The 1sσ level of OLi¹⁰⁺ at R = 0.15 bohr

An electron in ℝ³ has H = −½Δ − 8/r_A − 3/r_B in atomic units, with A and B fixed 0.15 apart. In ξ = (r_A+r_B)/0.15 and η = (r_B−r_A)/0.15, 1sσ has axial angular momentum m = 0, no node in ξ and no node in η. We enclose the 1sσ eigenvalue E.

Bounds are rounded outwards (lower ones down, upper ones up). Gaps and percentages come from the printed numbers, unless stated otherwise.

At R = 0 the level is the 1s state of charge 11, at −121/2. At large R, 1sσ becomes A's n = 1 parabolic state with n₁ = 0, n₂ = 0, at −32.

With E = −(800/9)p², 2r_Ar_B(H−E) splits into
X = −∂(ξ²−1)∂ + p²(ξ²−1) − 1.65ξ on ξ > 1 and Y = −∂(1−η²)∂ + p²(1−η²) − 0.75η on |η| < 1.
Let α be X's lowest eigenvalue, and β Y's lowest. Both grow with p, and they cancel at the p of 1sσ. So any p and λ with α ≥ λ ≥ −β prove E ≥ −(800/9)p², and the reverse inequalities prove the reverse.

For a lower bound take p = 0.75 and λ = −0.26, and put ν = 1.65/2p = 11/10 and x = 1.5(ξ−1). Expand in Laguerre functions, f = e^(−x/2) Σ cₖLₖ(x). X is the diagonal 3(k+1/2) − ν(ν−1) − 1.65, plus D†D with D = x d/dx + x/2 − 1/10. D†D is a sum of squares that link neighbouring k. Dropping the squares that reach k ≥ 2 can only lower X + 0.26. It leaves a diagonal tail ≥ 6.00 and this form, exact in the proof and rounded here:
3c₁² + (0.1c₀ + c₁)².
Gaussian elimination, here and below on the exact form, gives the pivots 0.0100 (c₀), 3.00 (c₁). Each negative one counts an eigenvalue under λ, and with no negative pivot, α ≥ −0.26.

On series Σ (2l+1)uₗPₗ(η) of Legendre polynomials, Y − 0.26 has the form Σ [(2l+1)(l²+l−1.01)uₗ² + 0.75(l+1)(uₗ−uₗ₊₁)² + 0.5625(l+1)(l+2)(uₗ−uₗ₊₂)²/(2l+3)]. Dropping the squares that reach l ≥ 4 leaves a tail ≥ 18.99 and this symmetric 4×4 band matrix:
l | diagonal | to l+1 | to l+2 | pivot
0 | 0.115 | −0.75 | −0.375 | 0.115
1 | 5.895 | −1.5 | −0.675 | 1.00
2 | 29.08 | −2.25 | – | 12.3
3 | 79.86 | – | – | 77.5
With no negative pivot, β ≥ 0.26 and E ≥ −(800/9)(0.75)² ≥ −50.00.

For an upper bound keep every square, but set the coefficients with k ≥ 2 or l ≥ 4 to zero, which can only raise α and β. At p = 0.745, λ = −0.265 and ν = 165/149, X + 0.265 gives
−0.01391c₀² + 2.966c₁² + (0.1074c₀ + c₁)² + (−0.8926c₁)²,
which is about −0.0024 at (c₀, c₁) = (1, 0), so α < −0.265. Y − 0.265 gives Σ [(2l+1)(l²+l−1.015)uₗ² + 0.75(l+1)(uₗ−uₗ₊₁)² + 0.555025(l+1)(l+2)(uₗ−uₗ₊₂)²/(2l+3)], which is about −2.8 at (u₀, u₁, u₂, u₃) = (50, 7, 1, 0). So β < 0.265 and E < −49.33.

Keeping N Laguerre and L Legendre terms, and tuning p, gives these bounds on E. The spreads are the distances between the two bounds on α, and on β, at the true p.
N | L | α spread | β spread | lower | upper | gap/(−E) | time
0 | 0 | – | – | −109 | none | – | 6 ms
2 | 2 | 0.0005 | 0.4 | −66.1 | −49.2 | 34% | 7 ms
2 | 4 | 0.0005 | 0.0004 | −49.548 | −49.523 | 0.050% | 6 ms
3 | 6 | 5×10⁻⁵ | 2×10⁻⁸ | −49.5285 | −49.5271 | 0.0028% | 6 ms
4 | 6 | 7×10⁻⁶ | 2×10⁻⁸ | −49.52771 | −49.52749 | 0.00044% | 6 ms
5 | 6 | 1×10⁻⁶ | 2×10⁻⁸ | −49.527593 | −49.527553 | 8.1×10⁻⁵% | 6 ms
6 | 6 | 3×10⁻⁷ | 2×10⁻⁸ | −49.5275737 | −49.5275644 | 1.9×10⁻⁵% | 6 ms
8 | 6 | 2×10⁻⁸ | 2×10⁻⁸ | −49.5275687 | −49.5275673 | 2.8×10⁻⁶% | 6 ms
The first row, with no squares, solves 2p + 0.825/p − 0.680625/p² = 2.4. With long cuts but one whole group of squares omitted, the bound is −71.6 without 0.75(1−η) (45% too low), −64.8 without p²(1−η²) (31% too low) and −49.78 without D†D (0.51% too low).

Uncertified, the eigenfunctions of X and Y for 1sσ have ⟨ξ⟩ = 1.702, ⟨ξ²⟩ = 3.380, ⟨η⟩ = 0.262 and ⟨η²⟩ = 0.372. So ⟨1/r_A⟩ = (40/3)(1.702 + 0.262)/(3.380 − 0.372) = 8.71, ⟨1/r_B⟩ = (40/3)(1.702 − 0.262)/(3.380 − 0.372) = 6.38. Their unrounded values give ⟨−½Δ⟩ = 39.2 and, by the virial theorem, dE/dR = 69.

Stretching OLi¹⁰⁺ in 1sσ, cuts that reach a gap of 0.01% before rounding give:
R | p | N | L | E
0.08 | 0.42 | 3 | 4 | [−55.058, −55.054]
0.15 | 0.75 | 3 | 5 | [−49.529, −49.527]
0.25 | 1.2 | 3 | 5 | [−44.084, −44.081]
0.4 | 1.8 | 3 | 6 | [−39.685, −39.682]
0.6 | 2.6 | 2 | 7 | [−37.051, −37.047]
1.2 | 5.0 | 2 | 9 | [−34.505, −34.502]